Inner projections for two electrons on a sphere around a magnetic monopole

Two electrons on a sphere that is pierced evenly by six flux quanta have H = ½(π₁² + π₂²) + V, with V = 30/r along the chord r, for unit radius. For a radius of 30 bohr the energy is E/900 hartree. The π are kinetic momenta, every Landau level is kept, and there is no Zeeman term. E is the third level with total angular momentum 0, whose states are spatially symmetric.

Bounds are rounded outwards (lower ones down, upper ones up). Gaps come from the printed numbers.

Write the state as f(r) times the free state in the lowest Landau level. On f, H = 3 + K + V, and means ⟨…⟩ have the weight r¹³ on [0, 2]. Here Krᵏ = ¼k(k + 14) rᵏ − k(k + 12) rᵏ⁻², so Kr = −13/r + (15/4)r, Kr² = −28 + 8r² and Kr³ = −45r + (51/4)r³. Its levels are 0, 8, 18, 30, 44, 60, … ⟨Krᵏ⟩ = 0 and ⟨r⟩ = 28/15 give ⟨r⁻¹⟩ = 7/13, ⟨r²⟩ = 7/2, ⟨r³⟩ = 112/17, ⟨r⁴⟩ = 112/9, ⟨r⁵⟩ = 448/19, ⟨r⁶⟩ = 224/5, ⟨r⁷⟩ = 256/3, ⟨r⁸⟩ = 1792/11 and ⟨r⁹⟩ = 7168/23.

Schwarz's inequality gives V ≥ |g⟩⟨g|/⟨g²/V⟩ for any g. Choosing g = (K − ε)f makes this weaker repulsion solvable: it lifts as many of K's levels above ε as the quadratic form G = ⟨fg⟩ + ⟨g²/V⟩ has negative directions. Try f = 1 − (9/14)r² + (45/448)r⁴, with Kf = 18 − (81/7)r² + (405/224)r⁴ and 1/V = r/30:
⟨f²⟩ = ⟨1 − (9/7)r² + (963/1568)r⁴ − (405/3136)r⁶ + (2025/200704)r⁸⟩ = 1 − 9/2 + 107/14 − 81/14 + 2025/1232 = 1/1232
⟨rf²⟩ = ⟨r − (9/7)r³ + (963/1568)r⁵ − (405/3136)r⁷ + (2025/200704)r⁹⟩ = 28/15 − 144/17 + 1926/133 − 540/49 + 2025/644 = 28027/21841260.
So G = (28027/655237800)(ε − 18)² − (1/1232)(ε − 18), negative from 18.000 to 36.976. K's next level is 30, so this proves only E − 3 ≥ 30.

At ε = 37.27, two of four levels must be lifted:
f = 1 − 1.7577r + 1.0214r² − 0.19639r³
g = 22.8501/r − 65.8692 + 67.755654r − 29.896378r² + 4.8154828r³
⟨fg⟩ ≈ −1.868×10⁻⁵
⟨g²/V⟩ ≈ 1.042×10⁻⁵;
f = 1 − 2.1419r + 1.4503r² − 0.3154r³
g = 27.8447/r − 77.8784 + 85.989488r − 42.450281r² + 7.733608r³
⟨fg⟩ ≈ −0.00035292
⟨g²/V⟩ ≈ 0.00035225.
G ≈ [[−0.00000826, 2.99×10⁻⁹], [2.99×10⁻⁹, −0.00000067]] is negative definite, so E − 3 ≥ 37.27. Bazley's projection on 3, 4, 8 and 16 of K's eigenfunctions gives 30.000, 37.417591, 37.41764159 and 37.417642422.

Building f from the first n of 1, r, r², …, with Rayleigh–Ritz in the same, encloses E − 3. Gaps are relative to V's shift of this level, about 19.4.
n | lower | upper | gap | time
6 | 37.417609 | 37.417665 | 0.00029% | 30 ms
8 | 37.41764242301 | 37.41764242302 | 5.2×10⁻¹¹% | 30 ms
So 40.41764242301 ≤ E ≤ 40.41764242302.